Ground-state bootstrap of a soft mode with three components

On the whole of ℝ³, with ħ = 1, H = ½(p_x² + p_y² + p_z²) + V and
  V = −0.5(x² + y² + z²) + (x² + y² + z²)² − (x²y² + x²z² + y²z²) + 0.1(x² + y² + z²)³ − 0.25x − 2x².
Bound the ground energy E₀ on both sides.

Bounds, including derived ones, are rounded outwards (lower ones down, upper ones up). Widths and growth factors come from the printed numbers.

Expanded, V = 0.1x⁶ + 0.3x⁴y² + 0.3x⁴z² + 0.3x²y⁴ + 0.6x²y²z² + 0.3x²z⁴ + 0.1y⁶ + 0.3y⁴z² + 0.3y²z⁴ + 0.1z⁶ + x⁴ + x²y² + x²z² + y⁴ + y²z² + z⁴ − 2.5x² − 0.5y² − 0.5z² − 0.25x. The ground state is invariant under z → −z, y → −y and (y, z) → (z, y). The partial derivatives of V are
  V_x = 0.6x⁵ + 1.2x³y² + 1.2x³z² + 0.6xy⁴ + 1.2xy²z² + 0.6xz⁴ + 4x³ + 2xy² + 2xz² − 5x − 0.25
  V_y = 0.6x⁴y + 1.2x²y³ + 1.2x²yz² + 0.6y⁵ + 1.2y³z² + 0.6yz⁴ + 2x²y + 4y³ + 2yz² − y
  V_z = 0.6x⁴z + 1.2x²y²z + 1.2x²z³ + 0.6y⁴z + 1.2y²z³ + 0.6z⁵ + 2x²z + 2y²z + 4z³ − z
Stationarity, ⟨[H, O]⟩ = 0, gives
  O = xp_x: ⟨p_x²⟩ = 0.6⟨x⁶⟩ + 1.2⟨x⁴y²⟩ + 1.2⟨x⁴z²⟩ + 0.6⟨x²y⁴⟩ + 1.2⟨x²y²z²⟩ + 0.6⟨x²z⁴⟩ + 4⟨x⁴⟩ + 2⟨x²y²⟩ + 2⟨x²z²⟩ − 5⟨x²⟩ − 0.25⟨x⟩
  O = yp_y: ⟨p_y²⟩ = 0.6⟨x⁴y²⟩ + 1.2⟨x²y⁴⟩ + 1.2⟨x²y²z²⟩ + 0.6⟨y⁶⟩ + 1.2⟨y⁴z²⟩ + 0.6⟨y²z⁴⟩ + 2⟨x²y²⟩ + 4⟨y⁴⟩ + 2⟨y²z²⟩ − ⟨y²⟩
  O = p_x: 0.6⟨x⁵⟩ + 1.2⟨x³y²⟩ + 1.2⟨x³z²⟩ + 0.6⟨xy⁴⟩ + 1.2⟨xy²z²⟩ + 0.6⟨xz⁴⟩ + 4⟨x³⟩ + 2⟨xy²⟩ + 2⟨xz²⟩ − 5⟨x⟩ − 0.25 = 0
So E₀ = ⟨ε⟩, with ε = 0.4x⁶ + 1.2x⁴y² + 1.2x⁴z² + 1.2x²y⁴ + 2.4x²y²z² + 1.2x²z⁴ + 0.4y⁶ + 1.2y⁴z² + 1.2y²z⁴ + 0.4z⁶ + 3x⁴ + 3x²y² + 3x²z² + 3y⁴ + 3y²z² + 3z⁴ − 5x² − y² − z² − 0.375x.

Every state has ⟨O†O⟩ ≥ 0, and the ground state also has ⟨O†[H, O]⟩ ≥ 0, as O cannot lower its energy. For O = ∂_x + W, with a polynomial W, these are ⟨P⟩ ≥ 0 and ⟨N⟩ ≥ 0, where
  P = xV_x + W² − W_x, N = ½V_xx − 2WV_x + 0.5|∇W|², and likewise in the other variables.

From below:
  O = ∂_x − 0.3 + 0.3x + 0.2x² + 0.1y² + 0.1z² + 0.4x³ + 0.2xy² + 0.2xz²: P₁ = 0.76x⁶ + 1.36x⁴y² + 1.36x⁴z² + 0.64x²y⁴ + 1.28x²y²z² + 0.64x²z⁴ + 0.16x⁵ + 0.16x³y² + 0.16x³z² + 0.04xy⁴ + 0.08xy²z² + 0.04xz⁴ + 4.28x⁴ + 2.16x²y² + 2.16x²z² + 0.01y⁴ + 0.02y²z² + 0.01z⁴ − 0.12x³ − 0.06xy² − 0.06xz² − 6.23x² − 0.26y² − 0.26z² − 0.83x − 0.21
  O = ∂_y + 1.5y + 0.4x²y + 0.4y³ + 0.3yz²: P₂ = 0.76x⁴y² + 1.52x²y⁴ + 1.44x²y²z² + 0.76y⁶ + 1.44y⁴z² + 0.69y²z⁴ + 3.2x²y² + 5.2y⁴ + 2.9y²z² − 0.4x² + 0.05y² − 0.3z² − 1.5
  O = ∂_z + 1.5z + 0.4x²z + 0.3y²z + 0.4z³: P₃ = 0.76x⁴z² + 1.44x²y²z² + 1.52x²z⁴ + 0.69y⁴z² + 1.44y²z⁴ + 0.76z⁶ + 3.2x²z² + 2.9y²z² + 5.2z⁴ − 0.4x² − 0.3y² + 0.05z² − 1.5
  ε − 0.5P₁ − 0.5P₂ − 0.5P₃ = 0.02x⁶ + 0.14x⁴y² + 0.14x⁴z² + 0.12x²y⁴ + 0.32x²y²z² + 0.12x²z⁴ + 0.02y⁶ + 0.135y⁴z² + 0.135y²z⁴ + 0.02z⁶ − 0.08x⁵ − 0.08x³y² − 0.08x³z² − 0.02xy⁴ − 0.04xy²z² − 0.02xz⁴ + 0.86x⁴ + 0.32x²y² + 0.32x²z² + 0.395y⁴ + 0.09y²z² + 0.395z⁴ + 0.06x³ + 0.03xy² + 0.03xz² − 1.485x² − 0.745y² − 0.745z² + 0.04x + 1.605
This is 0.8 plus a sum of squares, whose exact Gram blocks have sizes 8, 4 and 3.
Hence E₀ ≥ 0.8.

From above:
  O = ∂_x + 2.8x − 0.1y² − 0.1z² − 0.3xy² − 0.3xz²: N₄ = 0.36x⁶y² + 0.36x⁶z² + 0.72x⁴y⁴ + 1.44x⁴y²z² + 0.72x⁴z⁴ + 0.36x²y⁶ + 1.08x²y⁴z² + 1.08x²y²z⁴ + 0.36x²z⁶ + 0.12x⁵y² + 0.12x⁵z² + 0.24x³y⁴ + 0.48x³y²z² + 0.24x³z⁴ + 0.12xy⁶ + 0.36xy⁴z² + 0.36xy²z⁴ + 0.12xz⁶ − 3.36x⁶ − 4.32x⁴y² − 4.32x⁴z² − 2.16x²y⁴ − 4.32x²y²z² − 2.16x²z⁴ + 0.8x³y² + 0.8x³z² + 0.4xy⁴ + 0.8xy²z² + 0.4xz⁴ − 20.9x⁴ − 12.22x²y² − 12.22x²z² + 0.345y⁴ + 0.69y²z² + 0.345z⁴ − 1.03xy² − 1.03xz² + 34x² + 0.13y² + 0.13z² + 1.4x + 1.42
  O = ∂_y + 2.8y + 0.1xy + 0.3x²y: N₅ = −0.36x⁶y² − 0.72x⁴y⁴ − 0.72x⁴y²z² − 0.36x²y⁶ − 0.72x²y⁴z² − 0.36x²y²z⁴ − 0.12x⁵y² − 0.24x³y⁴ − 0.24x³y²z² − 0.12xy⁶ − 0.24xy⁴z² − 0.12xy²z⁴ − 4.56x⁴y² − 9.12x²y⁴ − 7.92x²y²z² − 3.36y⁶ − 6.72y⁴z² − 3.36y²z⁴ − 0.4x³y² − 0.8xy⁴ − 0.4xy²z² + 0.345x⁴ − 8.62x²y² + 0.6x²z² − 20.9y⁴ − 9.4y²z² + 0.3z⁴ + 0.03x³ + 0.26xy² + 1.845x² + 11.605y² + z² + 0.28x + 3.42
  O = ∂_z + 2.8z + 0.1xz + 0.3x²z: N₆ = −0.36x⁶z² − 0.72x⁴y²z² − 0.72x⁴z⁴ − 0.36x²y⁴z² − 0.72x²y²z⁴ − 0.36x²z⁶ − 0.12x⁵z² − 0.24x³y²z² − 0.24x³z⁴ − 0.12xy⁴z² − 0.24xy²z⁴ − 0.12xz⁶ − 4.56x⁴z² − 7.92x²y²z² − 9.12x²z⁴ − 3.36y⁴z² − 6.72y²z⁴ − 3.36z⁶ − 0.4x³z² − 0.4xy²z² − 0.8xz⁴ + 0.345x⁴ + 0.6x²y² − 8.62x²z² + 0.3y⁴ − 9.4y²z² − 20.9z⁴ + 0.03x³ + 0.26xz² + 1.845x² + y² + 11.605z² + 0.28x + 3.42
  −ε − 0.16N₄ − 0.16N₅ − 0.16N₆ − 0.01V_x = 0.1376x⁶ + 0.2208x⁴y² + 0.2208x⁴z² + 0.6048x²y⁴ + 0.8256x²y²z² + 0.6048x²z⁴ + 0.1376y⁶ + 0.4128y⁴z² + 0.4128y²z⁴ + 0.1376z⁶ − 0.006x⁵ − 0.076x³y² − 0.076x³z² + 0.058xy⁴ − 0.012xy²z² + 0.058xz⁴ + 0.2336x⁴ + 0.2384x²y² + 0.2384x²z² + 0.2408y⁴ − 0.1024y²z² + 0.2408z⁴ − 0.0496x³ + 0.1032xy² + 0.1032xz² − 1.0304x² − 1.0376y² − 1.0376z² + 0.1114x − 1.3191
This is −2.3 plus a sum of squares, whose exact Gram blocks have sizes 8, 3 and 2.
Hence E₀ ≤ 2.3.

Give weight 1 to x, y and z and weight 3 to each momentum. Both conditions, for all O up to a total weight, and stationarity, for products of two such O, form a semidefinite program in the moments. Its least and greatest ⟨H⟩ bound E₀, and its duals are checked exactly. The width between the bounds is relative to the zero-point energy, E₀ − min V ≈ 2.96.

constraints | free moments | lower | upper | width | seconds
⟨V⟩ with position moments only | 19 | −1.6697 | none | — | 0.03
weight 3, without ⟨O†[H, O]⟩ ≥ 0 | 18 | 0.90 | none | — | 0.06
weight 3 (23 operators) | 24 | 0.90 | 2.02 | 0.38 | 0.09
weight 4 (47 operators) | 52 | 1.270 | 1.44 | 0.057 | 0.3
weight 5 (86 operators) | 94 | 1.2850 | 1.311 | 0.0088 | 1
weight 6 (150 operators) | 150 | 1.2865794 | 1.28753 | 3.2×10⁻⁴ | 6
weight 7 (249 operators) | 239 | 1.28658483 | 1.28658503 | 6.8×10⁻⁸ | 41

Trial states give E₀ ≤ 1.313 (Hartree product) and E₀ ≤ 1.28658547 (24 oscillator states a variable). The bootstrap's upper bound passes the first at weight 5.

With constraints left out at weight 5, each bound's distance from the opposite end of the best interval, [1.28658483, 1.28658503], grows by the factor in brackets:

restriction | lower | upper
momenta appear in no product | 1.268 (×12) | 1.83 (×22)
no O above weight 3 mixes three variables | 1.2848 (×1.1) | 1.314 (×1.1)
⟨O†O⟩ only to weight 4 | 1.2808 (×3.6) | 1.41 (×5.1)
no O of weight 5 acts on x | 1.271 (×9.8) | 1.43 (×5.9)
no O of weight 5 acts on y or z | 1.2805 (×3.8) | 1.378 (×3.7)

The same constraints bound other means. The further columns are uncertified.

mean of | certified at weight 5 | a loose optimum at weight 3, without ⟨O†[H, O]⟩ ≥ 0 | Hartree product state
x | [0.167, 0.233] | 0.063 | 0.19
x² | [0.449, 0.476] | 0.68 | 0.45
y² | [0.2430, 0.2454] | 0.26 | 0.24
x²y² | [0.0991, 0.1050] | 0.18 | 0.11
y²z² | [0.0557, 0.0571] | 0.068 | 0.058
x⁴ | [0.470, 0.502] | 0.47 | 0.46
p_x² | [0.730, 0.794] | 0.68 | 0.74

The covariance of x² and y² is in [−0.018, −0.004], so they are anticorrelated. O = y − 0.04xy − 0.08x²y − 0.08y³ − 0.05yz² has zero mean, ⟨O[H, O]⟩ ≤ 0.3988 and ⟨O²⟩ ≥ 0.1946, so E₁ − E₀ ≤ 2.050 (diagonalization gives 1.109). The variance of y is at least 0.243, so the dipole sum rule makes its polarizability at least 4 × 0.243² ≥ 0.236.